Weighted clusters for the transverse-field Ising antiferromagnet on the Shastry–Sutherland lattice with centred triangles, J = (1, 1, 1, 1), h = 2

Spins 1/2 with Pauli matrices X, Y, Z sit on the infinite Shastry–Sutherland lattice with centred triangles. Its 2D cell has eight sites (A1 to A4, B1 to B4), and A2(0,−1) is A2 shifted by (0,−1) cells. Each cell's 22 bonds form four symmetry classes:
class 1, J₁ = 1: A1–A2, A1–A2(0,−1), A1–A3, A1–A3(1,0), A2–A4, A2–A4(1,0), A3–A4, A3–A4(0,−1) (making a connected net)
class 2, J₂ = 1: A1–A4, A2–A3(1,1) (making dimers)
class 3, J₃ = 1: A1–B3, A2–B1, A3–B2, A4–B4 (spokes, making dimers)
class 4, J₄ = 1: A1–B1, A1–B2, A2–B3(0,1), A2–B4(1,0), A3–B3(−1,0), A3–B4(0,−1), A4–B1, A4–B2 (spokes, making squares)
H = Σ J ZᵢZⱼ − h Σ Xᵢ counts each bond once, with h = 2. Bound the ground-state energy per site, e.

Bounds are rounded outwards (lower ones down, upper ones up). Gaps and percentages come from the printed numbers.

Let z₁, z₂, z₃, z₄ be the means of ⟨ZZ⟩ over each class and x(A), x(B) those of ⟨X⟩ over each letter's sites. Then e = z₁ + 0.25 z₂ + 0.5 z₃ + z₄ − x(A) − x(B). A site's X term anticommutes with its half of its bonds, of norm 4 at an A site and 1.5 at a B site. Their squares add, so e ≥ −(1/2)√(2² + 4²) − (1/2)√(2² + 1.5²) ≥ −3.4861.

Any state bounds e from above. These repeat a unit along the given cell vectors, perhaps with commuting or disjoint gates on top, so that interval arithmetic can evaluate them on the infinite lattice.
optimized unit | repeated by | e ≤
eight unentangled spins | (1,0) (0,1) | −2.1574
eight spins with 22 commuting gates exp(−iθSᶻSᶻ), one a bond, in local axes | (1,0) (0,1) | −2.2222
one 16-site cluster | (1,1) (1,−1) | −2.2081
one 16-site cluster joined by three 4-site and one 3-site gate | (1,0) (0,2) | −2.2309

For Anderson's cluster bound, spread one cell's total couplings, 8 for z₁, 2 for z₂, 4 for z₃, 8 for z₄, −8 for x(A) and −8 for x(B), over the matching terms in a cluster, to make an operator W. Averaged over its symmetry copies, ⟨W⟩ = 8e in the ground state, so e ≥ λ/8 for its lowest eigenvalue λ. The weights can be tuned, and other terms added with weights that cancel over equivalent places, since neither changes that average. These are five of 38 clusters tried with tuned weights, each the best trade-off of bound and simplicity in its size range, except III, picked as a weaker contrast:
I, a class-2 bond with four of its ten neighbours: A1, A4, B1, B2, A2, A3
II, A1 with seven of its eight neighbours: A1, A4, B1, B2, A2, A3, A2(0,−1), A3(1,0)
III, a class-2 bond with four of its ten neighbours and two further sites: A1, A4, B1, B2, A2, A3, A2(−1,−1), A3(1,1)
IV, A1 with its eight neighbours and two further sites: A1, B3, A4, B1, B2, A2, A3, A2(0,−1), A3(1,0), A2(−1,0), A3(0,1)
V, A1 with its eight neighbours and four further sites: A1, B3, A4, A2(0,−1), A3(1,0), B4(1,−1), B1, B2, A4(1,−1), A2, A3, A4(1,0), A4(0,−1)

The table has certified lower bounds on e, with the number of free weights in brackets. The gap is from a row's best bound to the best trial state's energy, relative to that energy's magnitude, 2.2309.
cluster | sites | bonds by class | equal weights | tuned weights | added pair terms | added three-site terms | gap | seconds
I | 6 | 4+1+2+4 | −2.3299 | −2.3281 (1) | none free | none free | 4.4% | 0.3
II | 8 | 6+2+2+4 | −2.3745 | −2.2907 (7) | −2.2894 (15) | −2.2886 (48) | 2.6% | 1
III | 8 | 4+3+2+4 | −2.5523 | −2.3259 (3) | −2.3019 (5) | none free | 3.2% | 0.5
IV | 11 | 8+3+3+6 | −2.3676 | −2.2775 (13) | −2.2664 (44) | not run | 1.6% | 9
V | 13 | 12+2+4+8 | −2.3261 | −2.2742 (18) | not run | not run | 1.9% | 18
On IV, tuned weights close 66% of the gap from −2.3676 and added pair terms 8.1%.

Number the sites of II from 1 to 8. Each row's terms share its weight evenly.
for | terms | equal weight | mean in a ground state of that W | tuned weight
z₁ | 1–5, 1–6 | 8/3 | −0.415 | 4.25
z₁ | 1–7, 1–8 | 8/3 | −0.348 | 2.33
z₁ | 2–5, 2–6 | 8/3 | −0.397 | 1.42
z₂ | 1–2 | 1 | 0.437 | 1.64
z₂ | 7–8 | 1 | −0.059 | 0.36
z₃ | 3–5, 4–6 | 4 | 0.033 | 4
z₄ | 1–3, 1–4 | 4 | −0.343 | 5.45
z₄ | 2–3, 2–4 | 4 | −0.341 | 2.55
x(A) | 1 | −4/3 | 0.654 | −5.99
x(A) | 2 | −4/3 | 0.755 | −0.09
x(A) | 5, 6 | −8/3 | 0.847 | −1.92
x(A) | 7, 8 | −8/3 | 0.909 | 0
x(B) | 3, 4 | −8 | 0.889 | −8
Equal weights let x(A) be 0.654 on site 1 but 0.909 on the equivalent site 7. Tuning gives these two terms the weights −6.0 and 0, and both means become 0.830 in a mixture of the tuned W's lowest states. With these rounded weights, interval Cholesky factorization proves W ≥ −18.3256, so e ≥ −2.2907.

That optimum still tells apart operators that the lattice makes equivalent. Added terms equalize the set below, the best of up to four tried, using two of the eight further free weights.
added terms | mean beforehand | weight
Y₁Y₅, Y₁Y₆ | 0.175 | 0.211
Y₁Y₇, Y₁Y₈ | 0.146 | −0.503
Y₂Y₅, Y₂Y₆ | 0.180 | 0.292
The 13 earlier weights are now 4.402, 1.657, 1.941, 1.772, 0.228, 4, 5.233, 2.767, −5.403, −0.429, −2.225, 0.057, −8. With this rounding, W ≥ −18.3172, so e ≥ −2.2897, a gain of 0.001. The table's −2.2894 comes from a separate certificate, with all 15 free weights tuned to seven decimals.

The best lower bound is the table's entry for IV with added pair terms, whose certificate isn't printed. So −2.2664 ≤ e ≤ −2.2309, which is 0.0735 to 0.1090 below the unentangled state's −2.1574. Diagonalizing 16 sites with periods (1,1) (1,−1) gives an uncertified −2.2538.
uncertified mean | optimum of cluster IV | best trial state | difference × coefficient in e
z₁ | −0.3384 | −0.3458 | −0.0074
z₂ | 0.2003 | 0.2445 | 0.0111
z₃ | 0.0044 | 0.0181 | 0.0069
z₄ | −0.2294 | −0.2342 | −0.0048
x(A) | 0.8107 | 0.7821 | 0.0286
x(B) | 0.9402 | 0.9390 | 0.0012
The last column adds up to 0.0356, which differs from cluster IV's gap of 0.0355 owing to rounding.

Retuning cluster IV, without added terms, at other values of h gives these bounds, beside some of its uncertified means:
h | e ≥ | x(A) | x(B)
0.5 | −1.3261 | 0.14 | 0.46
1 | −1.5380 | 0.34 | 0.75
1.5 | −1.8645 | 0.63 | 0.88
2.5 | −2.7282 | 0.89 | 0.96
3 | −3.1952 | 0.92 | 0.97
4 | −4.1523 | 0.95 | 0.98
Used as a trial state at another h, the original ground state has energy e + (−0.5 x(A) − 0.5 x(B))(h − 2), which can't be below that row's bound. Since e ≤ −2.2309, h = 4 gives 0.5 x(A) + 0.5 x(B) ≤ (−4.1523 + 2.2309)/(−2) ≤ 0.961 and h = 1.5 gives 0.5 x(A) + 0.5 x(B) ≥ (−1.8645 + 2.2309)/0.5 ≥ 0.732.